Is there a gap in a qutrit chain with the move 02 ↔ 10?

Each site of an infinite chain has the states |0⟩, |1⟩, |2⟩, and H = Σhᵢ, where hᵢ acts on 2 consecutive sites as P₁ + P₂, with orthogonal projectors on
P₁: 3|02⟩ − |10⟩
P₂: |11⟩
Bound Δ, the infimum of the positive spectrum over all finite defects and domain walls between zero-energy states.

All bounds are rounded outwards (lower ones down, upper ones up). The percentage width comes from the printed bounds.

The moves conserve the count N(1) + N(2). Up to period 3, the repeating patterns on which no term acts are 0, 2, 12, 012 and 122.

Upper bounds. H maps a finite defect in such patterns only to other shapes and positions of it, and any positive level among these is at least Δ. A search of hundreds of defects for low levels gave these examples:
- …000 2111 222… and …000 10111 222… form a closed class, which stays in place. On it 10H = [[29,−3], [−3,21]]. Here the lowest level is 2.
- …000 11 222… cannot move. On it H = 1.
- …000 11 000…, …000 102 000… and …000 22 000… form a closed class, which stays in place. On it 10H = [[11,−3,0], [−3,10,−3], [0,−3,9]]. Here the lowest level is (10 − √19)/10 ≤ 0.564111.

On 3 sites, h₁+h₂ splits the strings on which it acts into connected classes:
002 010 (and 3 more with this spectrum): [[9,−3], [−3,1]]/10, eigenvalues 0, 1
011 (and 2 more with this spectrum): 1
022 102 110: [[9,−3,0], [−3,10,−3], [0,−3,11]]/10, characteristic polynomial (x − 1)(100x² − 200x + 81), eigenvalues (10 − √19)/10, 1, (10 + √19)/10
111: 2

A short certificate, checked exactly, is M = {h₁,h₂} + ΣᵢΣ_P aᵢ(P) Pᵢ ≥ 0, where h = ΣP:
projector | a₁, a₂ | 1 − Σa
P₁ | 0.3, 0.45 | 0.25
P₂ | 0.7, 0.05 | 0.25
The anticommutators have total weight 1 at distance 1, as in H², and farther terms commute and have products ≥ 0. So the translates of M add up to at most H² − 0.25H, and Δ ≥ 0.25. On each class of connected states on which a term acts, M is
002 010 (and 1 more with this spectrum): [[81,−27], [−27,9]]/200, eigenvalues 0, 9/20
011 (and 1 more with this spectrum): 1/20
020 100 (and 1 more with this spectrum): [[27,−9], [−9,3]]/100, eigenvalues 0, 3/10
022 102 110: [[54,−72,18], [−72,123,−93], [18,−93,189]]/200, eigenvalues 0.00188, 0.478, 1.35
111: 11/4
112: 7/10

Lower bounds. Let εₘ be the least nonzero level of m consecutive terms with open ends. Terms more than 1 apart commute, so their products are ≥ 0, and ‖h‖ ≤ 1. Squaring the block and adding its translates, as Knabe did, then gives Δ ≥ (mεₘ − 1)/(m − 1). Gosset and Mozgunov's weights j(m + 1 − j) on the terms give (ε₇ − 1/12) at m = 7. More flexibly, a semidefinite program makes Σᵢⱼhᵢhⱼ/(m − |i − j|) − γΣhᵢ/m + Y⊗1 − 1⊗Y ≥ 0 on the block, where Y acts on the excited states of m − 1 terms, within each class of strings that they connect. Over all translates Y cancels and only distant products are missing, so H² ≥ γH and Δ ≥ γ.
m | largest matrix | εₘ ≥ | in the class of | Knabe | Gosset–Mozgunov | unknowns in Y | γ | seconds
2 | 3 | 0.5641 | 022 | 0.1282 | 0.1282 | 2 | 0.264 | 0.03
3 | 4 | 0.5641 | 0022 | 0.346 | 0.366 | 14 | 0.564110 | 0.07
4 | 6 | 0.5641 | 00022 | 0.4188 | 0.433 | – | not run | 0.02
5 | 9 | 0.5641 | 000022 | 0.455 | 0.460 | – | not run | 0.06
6 | 12 | 0.5641 | 0000022 | 0.476 | 0.473 | – | not run | 0.2
7 | 18 | 0.5641 | 00000022 | 0.491 | 0.480 | – | not run | 0.5

What mattered at m = 3. Each version of that inequality is limited by a worst block state (uncertified), whose products at distance 0, 1, … add up to about the best γ, in units of its energy. With Y = 0 it has 25, 50, 25% of its energy on successive terms (averaged over degenerate states), whereas Y forces equal shares.
version | % of its energy in the leading parts of h | products by distance | γ
Y = 0 | P₁: 74, P₂: 26 | 1.000, −0.654, ≈0 | 0.346
no products beyond distance 1 | P₁: 76, P₂: 24 | 1.000, −0.559 | 0.440
full | P₁: 74, P₂: 26 | 1.000, −0.436, ≈0 | 0.564110

So 0.564110 ≤ Δ ≤ 0.564111, a width of under 0.001% of the upper bound.